A strict-correlation bound on the ground state of six electrons hopping on 11 sites of a face-centred cubic lattice

A finite lattice model has six spin-polarized electrons, at most one per site. With coordinates in units of 1/√2, the sites are A (1,1,0), B (1,3,0), C (1,2,1), D (0,0,2), E (1,1,2), F (2,2,2), G (1,0,3), H (0,1,3), J (2,1,3), K (0,0,4), L (1,1,4). The Coulomb pair energy 60/r is rounded to w = 60, 42, 35, 30, 27, 24, 23, 21, 20, 19, 17 at squared distances r² = 1, 2, 3, 4, 5, 6, 7, 8, 9, 10, 13. A trap 12r² around E gives the rounded site energies v = A 24, B 48, C 12, D 12, E 0, F 12, G 12, H 12, J 12, K 36, L 24. With n_i counting the particles on site i, the Hamiltonian is Ĥ = T + Σ v_i n_i + W, where W is the total repulsion and T hops with amplitude −t = −10 along the bonds AC, BC, CE, CF, DE, DG, DH, EF, EG, EH, EJ, FJ, GH, GJ, GK, GL, HK, HL, JL, KL. E₀ is its lowest eigenvalue.

Bounds are rounded outwards (lower ones down, upper ones up). Gaps come from the printed numbers.

The pair energies are
   B  C  D  E  F  G  H  J  K  L
A 42 60 35 42 35 27 27 27 20 21
B    60 23 30 35 20 23 23 17 19
C       35 60 60 30 35 35 23 27
D          60 30 60 60 35 42 35
E             60 60 60 60 35 42
F                35 35 60 24 35
G                   60 60 60 60
H                      42 60 60
J                         35 60
K                            60

Upper bounds. Without hopping, the best configuration (list of occupied sites) is ABDFJK, with repulsion 483 and site energy 144, so E₀ ≤ 627. A trial vector from diagonalizing 462 states gives E₀ ≤ 583.47, with ⟨n⟩ = A 0.96, B 0.95, C 0.15, D 0.82, E 0.13, F 0.84, G 0.15, H 0.17, J 0.59, K 0.83, L 0.40 (rounding makes them total 5.99). Gaps are relative to the 43.53 that hopping gains.

Lower bounds. For any potential u, Ĥ = (T + Σ (v_i + u_i) n_i) + (W − Σ u_i n_i). The first part describes free fermions, and is at least the sum of its lowest filled levels, which are rounded down here. The second is classical, and is at least its minimum over the 462 configurations.
1. Take u = 0. The filled levels sum to −32.99 − 7.49 + 4.72 + 10.34 + 19.41 + 21.36 = 15.35. The classical minimum is 473, at ABDFKL. So E₀ ≥ 488.35 (gap 219%).
2. Take u = −v, which leaves bare hopping. The filled levels sum to −44.04 − 22.29 − 9.13 − 8.56 + 0.00 + 3.54 = −80.48. The classical minimum is 483 + 144 = 627, at ABDFJK. So E₀ ≥ 546.52 (gap 85%).
3. Take the mean field of the trial occupations, Σ_{j≠i} w_ij ⟨n_j⟩, rounded and shifted: u = (18, 0, 118, 38, 134, 45, 111, 103, 65, 18, 66). The filled levels sum to 39.21 + 40.76 + 46.81 + 50.04 + 50.64 + 74.17 = 301.63. The classical minimum is 646 − 532 = 114, at BCEGHL. So E₀ ≥ 415.63 (gap 386%).
4. Maximize over u, which is Kohn–Sham theory with the strictly correlated functional, and round: u = (20, 0, 69, 39, 83, 42, 57, 58, 48, 18, 38). The filled levels sum to 20.97 + 38.29 + 44.27 + 46.97 + 47.60 + 60.81 = 258.91. The classical minimum is 529 − 213 = 316, at ABCHJK (tied with ABDFGL, ABDFJK, ABDFKL, ABEFKL, ABEHJK, ACDFKL, BCDEJK and BCDHJK). So E₀ ≥ 574.91 (gap 20%).

Before u is rounded, mixtures of the free ground states and of the classical minima share one density, A 0.96, B 0.95, C 0.18, D 0.76, E 0.16, F 0.79, G 0.24, H 0.20, J 0.61, K 0.76, L 0.39 (uncertified). The determinant of the filled levels is itself a trial state, with energy at most 585.8. The gap of 8.56 has two sources: the trial vector lies 1.88 above step 4's sum of levels and 6.68 above its classical minimum. Eight of the vector's likeliest configurations are
configuration | repulsion W | Σu | W − Σu above its minimum | probability
ABDFJK | 483 | 167 | 0 | 0.265
ABDFKL | 473 | 157 | 0 | 0.180
ABDFGK | 505 | 176 | 13 | 0.052
ABFHJK | 505 | 186 | 3 | 0.037
ABDFHJ | 532 | 207 | 9 | 0.036
ABDFJL | 515 | 187 | 12 | 0.034
ABCDJK | 512 | 194 | 2 | 0.026
ABFGJK | 520 | 185 | 19 | 0.020

Changing the hopping, with u optimized anew and each gap relative to that hopping's gain:
t | E₀ ≥, with u = 0 | E₀ ≥, best u | E₀ ≤ | gap
1 | 530.8 | 625.802 | 626.140 | 39%
3 | 524.2 | 618.43 | 620.80 | 38%
10 | 488.3 | 574.91 | 583.47 | 20%
30 | 350.0 | 422.60 | 436.01 | 7.0%
100 | −207.8 | −136.34 | −120.47 | 2.1%